The hyperfine ground state of an organic triplet with 11 nuclei

A spin 1, S₁, has H = Σ A S₁·I (model values, MHz) with 1 × ¹⁴N (I = 1, A = 40), 4 × ¹H (I = 1/2, A = 30), 1 × ¹³C (I = 1/2, A = 15), 2 × ¹⁴N (I = 1, A = 10), 2 × ¹H (I = 1/2, A = 6) and 1 × ¹H (I = 1/2, A = −8). Bound the lowest energy E₀.

Bounds are rounded outwards (lower ones down, upper ones up), term by term in the sums for δ. Errors come from the printed bounds.

E₀ is at least the sum of the minima of H's parts, and for spins a ≤ b a dot product lies between −a(b+1) and ab. Nucleus by nucleus, E₀ ≥ −40×1×(1 + 1) − 4×30×(1/2)×(1 + 1) − 15×(1/2)×(1 + 1) − 2×10×1×(1 + 1) − 2×6×(1/2)×(1 + 1) − 8×1×(1/2) = −271.

Call the groups' total spins S₂ to S₇. A star of bonds has no sign problem, so by Perron–Frobenius the ground state has each at its largest size, K = 1 for S₂, 4×1/2 = 2 for S₃, 1/2 for S₄, 2×1 = 2 for S₅, 2×1/2 = 1 for S₆ and 1/2 for S₇. Lieb–Mattis gives its total spin, S = |1 + 2 + 1/2 + 2 + 1 − 1/2 − 1| = 5. The collinear state gives E₀ ≤ −1×(40×1 + 30×2 + 15×1/2 + 10×2 + 6×1 + 8×1/2) = −137.5, and group by group E₀ ≥ −40×1×(1 + 1) − 30×1×(2 + 1) − 15×(1/2)×(1 + 1) − 10×1×(2 + 1) − 6×1×(1 + 1) − 8×1×(1/2) = −231.

Slice the couplings into nested layers, each with one coupling to a sum of spins S(…):
  10 S₁·S₂ ≥ −10×1×(1 + 1) = −20
  15 S₁·S(2,3) ≥ −15×1×(3 + 1) = −60
  5 S₁·S(2,3,4) ≥ −5×1×(7/2 + 1) = −22.5
  4 S₁·S(2,3,4,5) ≥ −4×1×(11/2 + 1) = −26
  6 S₁·S(2…6) ≥ −6×1×(13/2 + 1) = −45
  −8 S₁·S₇ ≥ −8×1×(1/2) = −4
So E₀ ≥ −177.5.

The negative couplings give at least −4, and the positive ones can be treated better. Split S₁ into 2 spins 1/2, and minimize each alone. For spin 1/2 and A > 0 the ground state has every group up and the central spin down, mixed with single flip-flops. Its energy is −ΣAK/2 − δ, where the secular equation reads δ = Σ A²K/(2ΣAK + 2δ − A). Here 2ΣAK = 267 and A²K = 40²×1 = 1600, 30²×2 = 1800, 15²×1/2 = 112.5, 10²×2 = 200, 6²×1 = 36. The right side falls with δ, so upper and lower bounds alternate, starting from half the largest A:
  δ ≤ 20 gives δ ≥ 1600/267 + 1800/277 + 112.5/292 + 200/297 + 36/301 ≥ 5.99 + 6.49 + 0.38 + 0.67 + 0.11 = 13.64
  δ ≥ 13.64 gives δ ≤ 1600/254.28 + 1800/264.28 + 112.5/279.28 + 200/284.28 + 36/288.28 ≤ 6.3 + 6.82 + 0.41 + 0.71 + 0.13 = 14.37
  δ ≤ 14.37 gives δ ≥ 1600/255.74 + 1800/265.74 + 112.5/280.74 + 200/285.74 + 36/289.74 ≥ 6.256 + 6.773 + 0.4 + 0.699 + 0.124 = 14.252
  δ ≥ 14.252 gives δ ≤ 1600/255.504 + 1800/265.504 + 112.5/280.504 + 200/285.504 + 36/289.504 ≤ 6.263 + 6.78 + 0.402 + 0.701 + 0.125 = 14.271
So E₀ ≥ −4 − 2×(267/4 + 14.271) = −166.042.

From above, couple spins of sizes a and b to c (a ⊗ b → c), step by step. In a coupled state Sᵢ acts as gᵢS(X) (projection theorem), with g = 1 at first. Joining X to Y adds the energy G times the product S(X)·S(Y), where G = Σ A gᵢgⱼ over the bonds between them:
  Align S(2,3,4) to 7/2: g = 1/7 for spin 1/2, 2/7 for spin 1 and 4/7 for spin 2.
  S₁ with S(2,3,4), 1 ⊗ 7/2 → 5/2: product (8.75 − 2 − 15.75)/2 = −4.5, G = 40×(2/7) + 30×(4/7) + 15×(1/7) = 215/7, energy −1935/14; g scales by (2 − 4.5)/8.75 = −2/7 and 9/7.
  S(1,2,3,4) with S₅, 5/2 ⊗ 2 → 9/2: product (24.75 − 8.75 − 6)/2 = 5, G = 10×(−2/7) = −20/7, energy −100/7; g scales by (8.75 + 5)/24.75 = 5/9 and 4/9.
  S(1…5) with S₇, 9/2 ⊗ 1/2 → 4: product (20 − 24.75 − 0.75)/2 = −2.75, G = −8×(−10/63) = 80/63, energy −220/63; g scales by (24.75 − 2.75)/20 = 11/10 and −1/10.
  S(1…5,7) with S₆, 4 ⊗ 1 → 5: product (30 − 20 − 2)/2 = 4, G = 6×(−11/63) = −22/21, energy −88/21.
So E₀ ≤ −1935/14 − 100/7 − 220/63 − 88/21 < −160.18, with S = 5.

Diagonalizing 67 states certifies −165.33 ≤ E₀ ≤ −165.32 MHz. Measured from the upper end, and relative to the 27.82 that it gains below the collinear state, the errors are 380% for nuclei, 236% for groups, 44% for layers, 2.6% for δ and 18% for the coupled state. At total Sᶻ = 5, ⟨Sᶻ⟩ ≈ −0.777 for S₁, 0.892 for S₂, 1.856 for S₃, 0.485 for S₄, 1.965 for S₅, 0.991 for S₆ and −0.413 for S₇, which add up to it apart from rounding.